Envelope bounds from Coulomb and oscillator tangents

(a) A particle in three dimensions has H = −∇² + V with V = √(r² + 16)/2 − 8/r (ħ²/2m = 1). E(n, ℓ) is the level with n radial nodes and angular momentum ℓ. Enclose E(0, 4), E(0, 8) and E(1, 5).
(b) As in (a), with V = √(r² + 16) − 8/r.
(c) As in (a), with V = 2√(r² + 16) − 8/r.

Bounds are rounded outwards (lower ones down, upper ones up). Percentage gaps come from the rounded numbers as printed.

(a) Here V′ = 8/r² + r/(2√(r² + 16)), and
  (r²V′)′ = r²(r² + 24)/(r² + 16)^(3/2) ≥ 0
  (V′/r)′ = −r/(2(r² + 16)^(3/2)) − 24/r⁴ ≤ 0
So V is convex in −1/r and concave in r². It lies above each tangent A − Z/r, with levels A − Z²/(2n + 2ℓ + 2)², and below each tangent B + ω²r², with levels B + ω(4n + 2ℓ + 3).

E(0, 4). The best Coulomb contact solves r³V′ = 50, near r = 3.83. At r = 4, Z = r²V′ = 8 + 4√2 and A = V + rV′ = 3√2, so E ≥ 3√2 − (4/5 + 2√2/5)² > 2.37. For the oscillator r³V′ = 121/2 near 4.20. At r = 4, ω² = V′/(2r) = 1/16 + √2/32 and B = V − rV′/2 = 3√2/2 − 3, so E ≤ 3√2/2 − 3 + 11√(1/16 + √2/32) < 2.72.

E(0, 8). The best Coulomb contact solves r³V′ = 162, near r = 6.39. At r = 13/2, Z = r²V′ = 8 + 2197√233/1864 and A = V + rV′ = 201√233/466, so E ≥ 201√233/466 − (4/9 + 2197√233/33552)² > 4.49. For the oscillator r³V′ = 361/2 near 6.67. At r = 7, ω² = V′/(2r) = 4/343 + √65/260 and B = V − rV′/2 = 81√65/260 − 12/7, so E ≤ 81√65/260 − 12/7 + 19√(4/343 + √65/260) < 4.73.

E(1, 5). The best Coulomb contact solves r³V′ = 98, near r = 5.22. At r = 5, Z = r²V′ = 8 + 125√41/82 and A = V + rV′ = 33√41/41, so E ≥ 33√41/41 − (4/7 + 125√41/1148)² > 3.54. For the oscillator r³V′ = 289/2 near 6.11. At r = 6, ω² = V′/(2r) = 1/54 + √13/104 and B = V − rV′/2 = 17√13/26 − 2, so E ≤ 17√13/26 − 2 + 17√(1/54 + √13/104) < 4.28.

The bounds, and their gap as a share of the state's kinetic energy, are
level | lower | upper | numerical (uncertified) | kinetic energy (uncertified) | gap
E(0, 4) | 2.37 | 2.72 | 2.521 | 1.78 | 20%
E(0, 8) | 4.49 | 4.73 | 4.633 | 2.03 | 12%
E(1, 5) | 3.54 | 4.28 | 3.958 | 1.99 | 37%

(b) Here V′ = 8/r² + r/√(r² + 16), and
  (r²V′)′ = 2r²(r² + 24)/(r² + 16)^(3/2) ≥ 0
  (V′/r)′ = −r/(r² + 16)^(3/2) − 24/r⁴ ≤ 0
So V is convex in −1/r and concave in r².

E(0, 4). The best Coulomb contact solves r³V′ = 50, near r = 3.32. At r = 10/3, Z = r²V′ = 8 + 500√61/549 and A = V + rV′ = 172√61/183, so E ≥ 172√61/183 − (4/5 + 50√61/549)² > 5.05. For the oscillator r³V′ = 121/2 near 3.61. At r = 7/2, ω² = V′/(2r) = 32/343 + √113/113 and B = V − rV′/2 = 177√113/452 − 24/7, so E ≤ 177√113/452 − 24/7 + 11√(32/343 + √113/113) < 5.50.

E(0, 8). The best Coulomb contact solves r³V′ = 162, near r = 5.31. At r = 16/3, Z = r²V′ = 1384/45 and A = V + rV′ = 164/15, so E ≥ 164/15 − (692/405)² > 8.01. For the oscillator r³V′ = 361/2 near 5.52. At r = 11/2, ω² = V′/(2r) = 32/1331 + √185/185 and B = V − rV′/2 = 249√185/740 − 24/11, so E ≤ 249√185/740 − 24/11 + 19√(32/1331 + √185/185) < 8.33.

E(1, 5). The best Coulomb contact solves r³V′ = 98, near r = 4.40. At r = 9/2, Z = r²V′ = 8 + 729√145/580 and A = V + rV′ = 113√145/145, so E ≥ 113√145/145 − (4/7 + 729√145/8120)² > 6.65. For the oscillator r³V′ = 289/2 near 5.09. At r = 5, ω² = V′/(2r) = 4/125 + √41/82 and B = V − rV′/2 = 57√41/82 − 12/5, so E ≤ 57√41/82 − 12/5 + 17√(4/125 + √41/82) < 7.70.

The bounds, and their gap as a share of the state's kinetic energy, are
level | lower | upper | numerical (uncertified) | kinetic energy (uncertified) | gap
E(0, 4) | 5.05 | 5.50 | 5.275 | 2.38 | 19%
E(0, 8) | 8.01 | 8.33 | 8.223 | 2.96 | 11%
E(1, 5) | 6.65 | 7.70 | 7.301 | 2.83 | 37%

(c) Here V′ = 8/r² + 2r/√(r² + 16), and
  (r²V′)′ = 4r²(r² + 24)/(r² + 16)^(3/2) ≥ 0
  (V′/r)′ = −2r/(r² + 16)^(3/2) − 24/r⁴ ≤ 0
So V is convex in −1/r and concave in r².

E(0, 4). The best Coulomb contact solves r³V′ = 50, near r = 2.86. At r = 11/4, Z = r²V′ = 8 + 1331√377/3016 and A = V + rV′ = 249√377/377, so E ≥ 249√377/377 − (4/5 + 1331√377/30160)² > 10.07. For the oscillator r³V′ = 121/2 near 3.08. At r = 3, ω² = V′/(2r) = 47/135 and B = V − rV′/2 = 21/5, so E ≤ 21/5 + 11√(47/135) = 21/5 + 11√705/45 < 10.70.

E(0, 8). The best Coulomb contact solves r³V′ = 162, near r = 4.41. At r = 9/2, Z = r²V′ = 8 + 729√145/290 and A = V + rV′ = 226√145/145, so E ≥ 226√145/145 − (4/9 + 81√145/580)² > 14.24. For the oscillator r³V′ = 361/2 near 4.57. At r = 9/2, ω² = V′/(2r) = 32/729 + 2√145/145 and B = V − rV′/2 = 209√145/290 − 8/3, so E ≤ 209√145/290 − 8/3 + 19√(32/729 + 2√145/145) < 14.72.

E(1, 5). The best Coulomb contact solves r³V′ = 98, near r = 3.69. At r = 7/2, Z = r²V′ = 8 + 343√113/226 and A = V + rV′ = 162√113/113, so E ≥ 162√113/113 − (4/7 + 49√113/452)² > 12.26. For the oscillator r³V′ = 289/2 near 4.24. At r = 4, ω² = V′/(2r) = 1/16 + √2/8 and B = V − rV′/2 = 6√2 − 3, so E ≤ 6√2 − 3 + 17√(1/16 + √2/8) < 13.81.

The bounds, and their gap as a share of the state's kinetic energy, are
level | lower | upper | numerical (uncertified) | kinetic energy (uncertified) | gap
E(0, 4) | 10.07 | 10.70 | 10.435 | 3.24 | 19%
E(0, 8) | 14.24 | 14.72 | 14.585 | 4.30 | 11%
E(1, 5) | 12.26 | 13.81 | 13.319 | 4.05 | 38%